Exactly solvable pieces for the mixed-spin (2, 1) Heisenberg model on a bond-depleted diamond lattice, J = (1, 1, 1, 1)

Spins 2 (A sites) and 1 (B sites) sit on an infinite diamond lattice with 1/4 of its bonds removed. Its 3D cell has eight sites (A1 to A4, B1 to B4), and B2(0,0,1) is B2 shifted by (0,0,1) cells. Each cell's twelve bonds form four symmetry classes:
class 1, J₁ = 1: A1–B2, A2–B1, A3–B3, A4–B4 (making dimers)
class 2, J₂ = 1: A1–A2, A3–A4 (making dimers)
class 3, J₃ = 1: B1–B2(0,0,1), B3–B4(0,0,−1) (making dimers)
class 4, J₄ = 1: A1–A3, A1–A3(1,0,0), A2–A4(0,1,0), A2–A4(1,1,0) (making chains)
H = Σ J Sᵢ·Sⱼ counts each bond once, with ħ = 1. Bound the ground-state energy per site, e.

Decimal bounds are rounded outwards (lower ones down, upper ones up). Gaps and percentages come from the printed numbers.

Let cₖ be the mean of ⟨S·S⟩ over class k. The classes have 1/2, 1/4, 1/4 and 1/2 bonds per site, so e = (1/2)c₁ + (1/4)c₂ + (1/4)c₃ + (1/2)c₄. An operator inequality on a small piece, averaged over its symmetry copies, constrains c₁, c₂, c₃ and c₄ in any state. Minimizing e under such constraints gives a lower bound. A piece's sites are numbered as listed, and a sum of spins shares its letter with its quantum number.

Single bonds allow −3 ≤ c₁ ≤ 2 for spins 1 and 2, −6 ≤ c₂, c₄ ≤ 4 for spins 2 and 2 and −2 ≤ c₃ ≤ 1 for spins 1 and 1, so e ≥ −13/2, with the optimum c = (−3, −6, −2, −6).

Stars.
(a) On the two-arm star {B1, B2(0,0,1), A2}, K = S₂+S₃ and T = S₁+K give S₁·K = (1/2)T(T+1) − (1/2)K(K+1) − 1, with minimum −4 at (K, T) = (3, 2) (next −3 at (2, 1), then −2 at (1, 0)). Its bonds 1–3 (class 1) and 1–2 (class 3) give c₁ + c₃ ≥ −4, which the last optimum's −5 violates.
(b) On the four-arm star {A1, B2, A2, A3, A3(1,0,0)}, K = S₂+S₃+S₄+S₅ and T = S₁+K give S₁·K = (1/2)T(T+1) − (1/2)K(K+1) − 3, with minimum −16 at (K, T) = (7, 5) (next −14 at (6, 4), then −12 at (5, 3)). Its bonds 1–2 (class 1), 1–3 (class 2) and 1–4, 1–5 (class 4) give c₁ + c₂ + 2c₄ ≥ −16, which the last optimum's −21 violates.
By (a) and (b), e = (1/4)(c₁ + c₃) + (1/4)(c₁ + c₂ + 2c₄) ≥ −1 − 4 = −5, now at c = (−3, −5, −1, −4).

Trial states give upper bounds.
Put A2, A3, B2 and B4 down and A1, A4, B1 and B3 up in every cell. Then 4 of 4, 2 of 2, 2 of 2 and 4 of 4 bonds are antiparallel, so c = (−2, −4, −1, −4) and e ≤ −17/4 = −4.25.
On each antiparallel bond, with i up and j down, now apply exp(−2iθ SˣᵢSʸⱼ), and write s = sin θ, u = cos θ. These gates commute, and a partner of spin S shortens a site's mean spin by u^(2S). Summing 2S over a site's partners gives m = 14 (A1, A2, A3, A4) and 6 (B1, B2, B3, B4). With g = uᵐ⁻¹, a gated bond's ⟨S·S⟩ is multiplied by gᵢgⱼ + s(gᵢ + gⱼ):
  c₁ = −2u¹⁸ − 2su⁵ − 2su¹³
  c₂ = −4u²⁶ − 8su¹³
  c₃ = −u¹⁰ − 2su⁵
  c₄ = −4u²⁶ − 8su¹³
At s = 0.08, c ≈ (−2.1986, −4.2935, −1.1259, −4.2935) and e ≤ −4.6009.

Each row keeps the pieces above it, except in the last column. Gaps run from the exact fractions above to the −4.6009 of the gated state, relative to its magnitude.
pieces added | inequalities kept for these pieces (the strongest for each left side) | e ≥ | gap | e ≥ from these and single bonds
single bonds | 8 | −6.5000 | 41% | −6.5000
stars | 9 | −5.0000 | 8.7% | −5.0000
Of the inequalities kept in all rows together, seven aren't printed above, as no bound in the table needs them.

So −5.0000 ≤ e ≤ −4.6009. The gated state leaves slack 0.6755 in (a) and 0.9209 in (b). Multiplied by 1/4 and 1/4, that is 42% and 58% of the gap of 0.3991. With e ≤ −4.6009, the inequalities above force c₁ ≤ −0.403; c₂ ≤ 0.597; c₃ ≤ 0.597; c₄ ≤ −2.701.

Varying J₄ alone also uses:
  c₁ + c₂ ≥ −8, from equal weights on the two-arm star {A1, B2, A2}
  c₁ + 2c₄ ≥ −12, from equal weights on the three-arm star {A1, B2, A3, A3(1,0,0)}
The bound is then a broken line:
J₄ | optimal c | e ≥
0 to 1 | (−2, −6, −2, −4) | −3 − 2J₄
1 to 2 | (−2, −4, −2, −5) | −5/2 − (5/2)J₄